Particular solutions in a notched heptagon

The vertices are A(0, 0), B(4, 0), C(5, 2), D(5, 3), E(4, 4), F(1, 1) and G(0, 3), anticlockwise. Enclose the lowest eigenvalues of the continuum −∇² with hard walls.

Bounds are rounded outwards (lower ones down, upper ones up), and the relative error ε is rounded up.

In polar coordinates about a corner, with θ = 0 on the next side and continuous across the polygon, write [ν] = J_ν(1.49r) sin νθ. If ν is a multiple of 180°/angle, this vanishes on both adjacent sides. The sum u of the terms below solves −∇²u = 1.49²u exactly, and is fitted to be small on the walls. Every fit starts from an accurate finite-element estimate of the level.

corner | angle | terms | r, θ at (3.4, 1.6) | value there
A | 90° | 1.22[2] − 4.26[4] | 3.758, 25.2° | −1.7802
B | 116.57° | 2.11[1.544] + 0.68[3.088] | 1.709, 47.1° | 1.1303
C | 153.43° | 0.2[1.173] + 0.49[2.346] + 0.73[3.519] | 1.649, 104.0° | −0.0580
D | 135° | 0.83[4/3] | 2.126, 86.2° | 0.3033
E | 90° | −0.39[2] | 2.474, 31.0° | −0.1482
F | 288.43° | 0.04[0.624] − 0.43[1.248] + 1.36[1.872] − 0.71[2.496] + 1.39[3.120] + 0.09[3.744] | 2.474, 257.5° | 1.3500
G | 26.57° | 1.97[6.776] | 3.677, 67.6° | 0.2004

side | u at its midpoint, corner by corner | proved bound on its size along the side
AB | 0.201 − 0.210 + 0.073 + 0.052 − 0.138 = −0.022 | 0.036
BC | −0.784 + 0.114 − 0.077 + 0.191 + 0.575 = 0.019 | 0.026
CD | 0.701 + 0.127 − 0.070 − 0.428 − 0.310 = 0.020 | 0.025
DE | 0.4449 − 0.0370 + 0.2249 − 0.1936 − 0.4231 = 0.0161 | 0.019
EF | −0.054 + 0.174 − 0.240 + 0.148 + 0.003 = 0.031 | 0.033
FG | 0.781 − 0.591 − 0.005 − 0.143 − 0.048 = −0.006 | 0.023
GA | −0.3722 + 0.1482 + 0.0662 − 0.0511 + 0.2230 = 0.0141 | 0.019

On the disc of radius 1.25 about (3.4, 1.6), the angular mean of u is 0.998 J₀(1.49r), whose square integrates to 0.998²π×1.25²(J₀² + J₁²), with J₀ = 0.304 and J₁ = 0.582 at the rim. So ‖u‖ ≥ 1.45. Then ε = (wall maximum)√area/‖u‖ ≤ 0.036√12/1.45 ≤ 0.087, and Moler–Payne puts a level between 1.49²/(1 ± ε), in [2.04, 2.44]. It is λ₁, since finite elements prove λ₂ ≥ 4.11. Longer sums, with the wavenumber refitted, give:

terms | relative error ε | lower | upper | time
24 | 0.020 | 2.199 | 2.290 | 0.6 s
32 | 0.0016 | 2.2421 | 2.2494 | 0.7 s
40 | 0.00020 | 2.24531 | 2.24621 | 0.9 s
48 | 0.00013 | 2.24546 | 2.24606 | 0.7 s

With one corner left out and all 40 terms placed at the others, ε is 0.32 without F (ν = 0.624), 0.021 without C (ν = 1.173), 0.018 without B (ν = 1.544), 0.013 without D (ν = 4/3), 0.00020 without A (ν = 2), 0.00020 without E (ν = 2) and 0.00019 without G (ν = 6.776).

Higher levels are enclosed in the same way, and numbered by finite-element bounds on their neighbours.

level | the one before ≤ | the next ≥ | ε, 48 terms | enclosure
2 | 2.25 | 6.07 | 0.00052 | 4.1493 to 4.1537
3 | 4.16 | 7.35 | 0.0015 | 6.146 to 6.166
4 | 6.16 | 8.43 | 0.0016 | 7.448 to 7.473